Cutting an open sawtooth chain of 7 triangles into fragments: lower bounds in the attractive Hubbard model

The 15 sites have one orbital each, and the 21 bonds are 1–2–…–8, 1–9, 2–9, 2–10, 3–10, 3–11, 4–11, 4–12, 5–12, 5–13, 6–13, 6–14, 7–14, 7–15 and 8–15. The Hamiltonian is H = −t Σ hᵢⱼ + U Σ nᵢ↑nᵢ↓, where hᵢⱼ = Σσ (c†ᵢσ cⱼσ + h.c.) hops along a bond. Here t = −1 and U = −2, so energies are in units of |t|.

We bound E₀, the lowest energy of this finite lattice model with 15 electrons, using interacting pieces of at most five sites.

Bounds are rounded outwards (lower ones down, upper ones up). Gaps and percentages come from the printed numbers.

From above, the best determinant found gives −28.917 and a matrix-product state of bond dimension 200 gives E₀ ≤ −29.656, with a hopping energy of −20.1. For a lower bound, put xᵢ = nᵢ − 1 and qᵢ = xᵢ²/2. Since Σxᵢ = 0, the on-site terms equal −2Σqᵢ, and any multiple μΣxᵢ can be subtracted. If H is cut into pieces, E₀ is at least the sum of their lowest eigenvalues, each taken over all electron numbers N and spins S (Anderson's bound).

Start with the bonds. Each term is shared equally among those of the 21 pieces that contain it. Here μ = 0. Like pieces share a row.

piece | how many | N, S | energy ≥
h₁₂ − q₁ − (1/2)q₂ | 14 | 2, 0 | −2.4099
h₁₉ − (q₁ + q₉) | 2 | 2, 0 | −2.5616
h₂₃ − (1/2)(q₂ + q₃) | 5 | 2, 0 | −2.2656

So E₀ ≥ −14×2.4099 − 2×2.5616 − 5×2.2656 = −50.1898. The pieces' ground states disagree: ⟨q₂⟩ is 0.281 in {2, 3} but 0.296 in {2, 10} (the symmetry-averaged trial state has 0.304). Moving a little of a term to the piece where it contributes the higher energy raises the sum.

The next table tunes the shares, then adds a free-electron piece that spans the whole graph (its minimum is −Σ|one-electron levels|), and then lets overlapping pieces trade terms Sᵢ·Sⱼ, xᵢxⱼ and longer hops that cancel in the sum. Each entry has its own tuned μ. A piece that lies inside a larger one is dropped.

pieces | how many | sites in each | equal | tuned | free piece | trades | gap/hopping energy | seconds
bonds | 21 | 2 | −50.19 | −50.17 | −34.94 | −34.94 | 26% | 1.6
stars (a site and its neighbours) | 6 | 5 | −31.62 | −30.58 | −30.58 | −30.39 | 3.7% | 2.9
connected triples | 31 | 3 | −39.07 | −33.00 | −31.94 | −31.93 | 11% | 3.2
triangles | 7 | 3 | −33.21 | −33.14 | −31.94 | −31.94 | 11% | 0.6
connected sets of four | 44 | 4 | −38.27 | −31.36 | −31.33 | −31.06 | 7.0% | 11

For the stars, the three steps remove 53%, 0% and 10% of the equal shares' gap.

Here is a whole certificate on the stars, with the shares from the column “tuned” rounded. Here μ = −0.71. Copies are images under the symmetries of H. A piece's slack is its mean in the symmetry-averaged trial state less its bound.

piece | copies | N, S | energy ≥ | slack
h₁₂ + h₁₉ + h₂₉ + 0.46h₂₃ + 0.67h₂,₁₀ + 0.28h₃,₁₀ − 2(q₁ + q₉) − 2.16q₂ + 0.17q₃ − 0.93q₁₀ + 0.71(x₁ + x₉) + 0.55x₂ + 0.17x₃ + 0.31x₁₀ | 2 | 4, 0 | −6.668 | 0.060
0.54h₂₃ + 0.33h₂,₁₀ + 0.5h₃₄ + 0.72h₃,₁₀ + 0.7h₃,₁₁ + 0.32h₄,₁₁ + 0.16q₂ − 2.31q₃ + 0.14q₄ − 1.07q₁₀ − 1.02q₁₁ + 0.16x₂ + 0.38x₃ + 0.18x₄ + 0.4x₁₀ + 0.36x₁₁ | 2 | 6, 0 | −4.399 | 0.168
0.5(h₃₄ + h₄₅) + 0.3h₃,₁₁ + 0.68h₄,₁₁ + 0.69h₄,₁₂ + 0.31h₅,₁₂ + 0.14q₃ − 2.26q₄ + 0.12q₅ − 0.98q₁₁ − q₁₂ + 0.16x₃ + 0.36x₄ + 0.17x₅ + 0.35x₁₁ + 0.355x₁₂ | 2 | 4, 0 | −4.226 | 0.237

So E₀ ≥ −2×6.668 − 2×4.399 − 2×4.226 = −30.586. The slacks of all copies add up to 0.930, which is this certificate's gap, and 51% of that lies in the piece on {3, 4, 5, 11, 12} and its image. The best entry in the table of all the cuts gives −30.39 ≤ E₀ ≤ −29.656.